Ground state of 4 logarithmic charges on the interval (0, 1) beside 2 fixed charges

4 classical unit charges move on the interval (0, 1), with the pair energy −ln|x − x′|. Each also has the energy U(x) = −2 ln|x| − 5 ln|x − 1|, from a charge 2 fixed at 0 and a charge 5 fixed at 1. Find the lowest energy E₀, and how close small clusters come to it from below.

Bounds are rounded outwards (lower ones down, upper ones up). Gaps come from the printed bounds.

With the order fixed, every term is convex, so the energy lies above its tangent plane and a stationary point is that sector's minimum. Following Stieltjes, let y = Π(x − x_i). The force on x_i from the other mobile charges is y″/(2y′), and must equal U′ = −2/x − 5/(x − 1). So (x² − x)y″ + (14x − 4)y′ vanishes at all 4 zeros of y, and is a multiple of y. The leading power fixes the factor as 68.

The operator acts as x ↦ 14x − 4, x² ↦ 30x² − 10x, x³ ↦ 48x³ − 18x², x⁴ ↦ 68x⁴ − 28x³. Matching powers from the top, each coefficient is the one before times −7/5, −9/19, −5/27, −1/17, so y is proportional to the shifted Jacobi polynomial 4845x⁴ − 6783x³ + 3213x² − 595x + 35, with zeros at 0.111, 0.25, 0.422, 0.617.

The energy needs only symmetric functions. The discriminant Π(x_i − x_j)² is 3⁻¹·5⁻⁵·7³·11·13³·17⁻³·19⁻⁵, while |y(0)| = 3⁻¹·7·17⁻¹·19⁻¹ and |y(1)| = 3⁻¹·11·13·17⁻¹·19⁻¹. So
E₀ = 7.5 ln 3 + 2.5 ln 5 − 3.5 ln 7 − 5.5 ln 11 − 6.5 ln 13 + 8.5 ln 17 + 9.5 ln 19,
which lies between 27.646390 and 27.646391.

Cluster bounds, for comparison. Averaging over all subsets of m charges, E is 12/(m(m − 1)) times the mean energy of a subset in the weaker field tU, with t = (m − 1)/3. The same equation gives a subset's minimum. The last column is the gap per pair, relative to the unit coupling.
m | t | polynomial | best positions | minimum | factor | lower bound | gap
2 | 1/3 | 170x² − 119x + 14 | 0.15, 0.55 | 4.18130 | 6 | 25.087 | 43%
3 | 2/3 | 12580x³ − 13209x² + 3927x − 308 | 0.124, 0.332, 0.594 | 13.40346 | 2 | 26.806 | 14%